Dicke model of 5 + 20 + 4 qubits

Qubits with Pauli matrices X, Y, Z form groups of N = 5, 20 and 4, and Σₛ sums over group s. They couple to an untruncated mode through q = a + a† and yₛ = ΣₛXᵢ/√Nₛ. In units of a's quantum,
H = a†a + 0.125Σ₁Zᵢ + 0.5Σ₂Zᵢ + 2Σ₃Zᵢ + 0.4qy₁ + 0.3qy₂ + 0.25qy₃.
Enclose the ground energy E over all spin sectors, and ⟨q²⟩.

Bounds are rounded outwards (lower ones down, upper ones up), and product states' energies are rounded up. Gaps come from the printed numbers.

With |A|² = A†A, a†a = |a − a†|²/4 + q²/4 − 1/2, so the commuting coordinates x = (q, y₁, y₂, y₃) have the potential xᵀKx/4, with K = [1, 0.8, 0.6, 0.5; 0.8, 0, 0, 0; 0.6, 0, 0, 0; 0.5, 0, 0, 0]. The qubits' splittings are Δ = 0.25, 1, 4. If each group were an oscillator (Holstein–Primakoff), the squared frequencies would be the eigenvalues of diag(1, 0.25, 1, 4)(K + diag(0, 0.25, 1, 4)), so z⁴ − 18.0625z³ + 32.605z² − 8.4975z − 1.9825 = 0 and z ≈ −0.145, 0.525, 1.62, 16.1. A negative root means that ⟨X⟩ = 0 is unstable at large N, so there is no estimate. A product state with ⟨X⟩ = 0.972, 0.361, 0.177, and each mode in its best Gaussian state, gives E ≤ −19.4261. Ritz's method on 2730 permutation-symmetric states about ⟨X⟩ = 0 gives E ≤ −19.4895, a gain of C ≈ 0.0634.

From below, subtract |A|²/4 for one operator A on each mode and each qubit, as if the ground state were a Gaussian in x.
For a: A = (a − a†) + 0.927q + 0.961y₁ + 0.335y₂ + 0.103y₃. Its commutator leaves (0.927 − 1)/2 = −0.0365.
For a qubit of group 1: A = −icY + 1.03(X − y₁/√5) + (0.095q + 0.173y₁ − 0.035y₂ − 0.003y₃)/√5. Its own X has the weight 1.03 + (0.173 − 1.03)/5 = 0.8586, so c = 0.25/0.8586 ≈ 0.291172 makes the commutator supply 0.125Z. In the sum over the group, Σ(X − y/√N)² = N − y² and its cross terms cancel, so the group costs 5(c² + 1.03²)/4 ≤ 1.4322.
For a qubit of group 2: A = −icY + 1.039(X − y₂/√20) + (0.301q − 0.322y₁ + 0.982y₂ − 0.006y₃)/√20. Its own X has the weight 1.039 + (0.982 − 1.039)/20 = 1.03615, so c = 1/1.03615 ≈ 0.965111, and the cost is 20(c² + 1.039²)/4 ≤ 10.0549.
For a qubit of group 3: A = −icY + 2.018(X − y₃/√4) + (0.202q − 0.05y₁ − 0.014y₂ + 2.015y₃)/√4. Its own X has the weight 2.018 + (2.015 − 2.018)/4 = 2.01725, so c = 4/2.01725 ≈ 1.9829, and the cost is 4(c² + 2.018²)/4 ≤ 8.0043.
Let W's rows be the linear forms in x that end each A. What is left of K is
K + diag(0, 1.03², 1.039², 2.018²) − WᵀW = [0.000241, −0.00026, 0.000026, −0.00042; −0.00026, 0.001266, −0.000376, 0.000354; 0.000026, −0.000376, 0.001551, −0.000508; −0.00042, 0.000354, −0.000508, 0.001445].
That is positive semidefinite, with the nonzero pivots 2.4e-4, 9.9e-4, 0.0014, 5.3e-4, so E ≥ −0.0365 − 1.4322 − 10.0549 − 8.0043 = −19.5279.

With more digits, and with parts of W left out:
restriction | lower bound | gap/C | time
no x in the mode's A (adiabatic) | −19.927 | 6.9 | 20 ms
W diagonal | −21.021 | 24 | 20 ms
no q in the qubits' A | −19.619 | 2.0 | 20 ms
no y in the mode's A | −19.897 | 6.4 | 20 ms
no restriction | −19.5236 | 0.54 | 10 ms

Re-optimized squares give H + 0.05q² ≥ −19.168 and H − 0.01q² ≥ −19.622. Subtracting E ≤ −19.4895 and dividing shows 6.43 ≤ ⟨q²⟩ ≤ 13.25 in the ground state, where a's vacuum has 1.

With one thing changed, and C taken afresh in each row:
change | product state's ⟨X⟩ | its energy | oscillator estimate | E | gap/C
mode–qubit couplings × 0.25 | 0, 0, 0 | −18.6250000 | −18.6372327 | [−18.6371454, −18.6371376] | 6.4e-4
× 0.5 | 0, 0, 0 | −18.62500 | −18.68765 | [−18.68323, −18.68272] | 0.0088
× 0.75 | 0.847, 0.148, 0.07 | −18.755 | unstable | [−18.860, −18.839] | 0.25
× 1.5 | 0.998, 0.804, 0.532 | −24.022 | unstable | [−24.121, −24.071] | 1.0
× 2 | 0.999, 0.939, 0.787 | −34.348 | unstable | [−34.431, −34.374] | 2.2
each N × 4 | 0.972, 0.361, 0.177 | −77.704 | unstable | [−77.796, −77.767] | 0.46
each N × 20 | 0.972, 0.361, 0.177 | −388.523 | unstable | [−388.614, −388.585] | 0.47